Seven quantum particles joined as a network of 9 bonds: bounds from springs

Seven distinguishable particles of mass 1 move in the two-dimensional continuum at zero total momentum. They are bonded along 15, 16, 24, 25, 34, 36, 56, 57, 67, and H = Σpᵢ²/2mᵢ + Σ_bonds v(r), with ħ = 1. Bound the ground-state energy E for v = −1/√r and v = r.

Bounds are rounded outwards (lower ones down, upper ones up), and the constants in their formulas in the safe direction. Percentages come from the printed numbers.

If the kinetic energy is at least Σap², with each p conjugate to its bond, then E is at least the sum of the lowest levels e(a) of ap² + v. The naive split divides each particle's 1/2m equally among its bonds. Any springs kr²/2 on the bonds give a split that wastes nothing: if their ground state has ⟨r²⟩ = D on a bond, then a = kD²/2 and p = Σₗ⟨rₗ·r⟩pₗ/⟨r²⟩ (optimized Hall–Post). In the tables D, a and e are rounded down in turn, and sums count each bond of a row. For k = 1 the normal modes' z = ω² solve (z − 2)(z² − 7z + 9)(z³ − 9z² + 23z − 14) = 0, and are 0.885, 1.70, 2, 3.25, 4.86, 5.30, so Σω = ΣD ≈ 9.97.
bonds | naive a | D | a
15, 16, 57, 67 | 1/4 + 1/8 = 3/8 | 1.072365 | 0.574983
24, 34 | 1/4 + 1/4 = 1/2 | 1.218783 | 0.742716
25, 36 | 1/4 + 1/8 = 3/8 | 1.158831 | 0.671444
56 | 1/8 + 1/8 = 1/4 | 0.924500 | 0.427350

For v = −1/√r, scaling gives e(a) ≥ −0.645655/a^(1/3). The best springs obey k ∝ 1/D^(5/4), solved by iteration (0.06 s) and rounded.
bond | naive e | e at k = 1 | tuned k | D | a | e
15 (×4) | −0.8954 | −0.7765 | 0.8 | 1.1917 | 0.5680 | −0.7797
24 (×2) | −0.8135 | −0.7130 | 0.54 | 1.6345 | 0.7213 | −0.7200
25 (×2) | −0.8954 | −0.7374 | 0.62 | 1.4591 | 0.6599 | −0.7417
56 | −1.0250 | −0.8572 | 1 | 0.9966 | 0.4966 | −0.8154
Summing over bonds gives E ≥ −8.0244 (naive), −6.8640 (k = 1) and −6.8576 (tuned k). Parabolas α + 0.159 kr²/2 that touch v lie above it, so envelope theory gives Σα + Σω ≤ −8.3608 + 8.3850 × √0.159, and E ≤ −5.0172. A Gaussian with variances sD has ⟨H⟩ ≤ 2.0963/s − 8.6740/s^(1/4), so E ≤ −6.5793 at s = 0.956. Write it as exp(−ρ²/4s). Any function of this hyperradius ρ sees at most −0.69877∇² − 15.711/√ρ in 12 dimensions, the operator that reproduces those terms, so E ≤ −6.6327.
Thus −6.8576 ≤ E ≤ −6.6327. Relative to the best upper bound, the three splits fall short by 21%, 3.5% and 3.4%, and the envelope misses by 24%. Tuning the springs closes 3% of the gap left at k = 1.

For v = r, scaling gives e(a) ≥ 1.73721 a^(1/3). The best springs obey k ∝ 1/√D, solved by iteration (0.06 s) and rounded.
bond | naive e | e at k = 1 | tuned k | D | a | e
15 (×4) | 1.252 | 1.44456 | 0.92 | 1.114714 | 0.571590 | 1.44171
24 (×2) | 1.378 | 1.57323 | 0.85 | 1.317241 | 0.737427 | 1.56949
25 (×2) | 1.252 | 1.52120 | 0.88 | 1.233148 | 0.669087 | 1.51942
56 | 1.094 | 1.30851 | 1 | 0.949206 | 0.450496 | 1.33172
Summing over bonds gives E ≥ 11.362 (naive), 13.27561 (k = 1) and 13.27638 (tuned k). Parabolas α + 1.04 kr²/2 that touch v lie above it, so envelope theory gives Σα + Σω ≤ 4.795 + 9.462 × √1.04, and E ≤ 14.445. A Gaussian with variances sD has ⟨H⟩ ≤ 2.3653/s + 12.175 √s, so E ≤ 13.327 at s = 0.532. Functions of its hyperradius see at most −0.78844∇² + 3.5886 ρ in 12 dimensions, so E ≤ 13.315.
Thus 13.27638 ≤ E ≤ 13.315. Relative to the best upper bound, the three splits fall short by 15%, 0.30% and 0.29%, and the envelope misses by 8.5%. Tuning the springs closes 2% of the gap left at k = 1.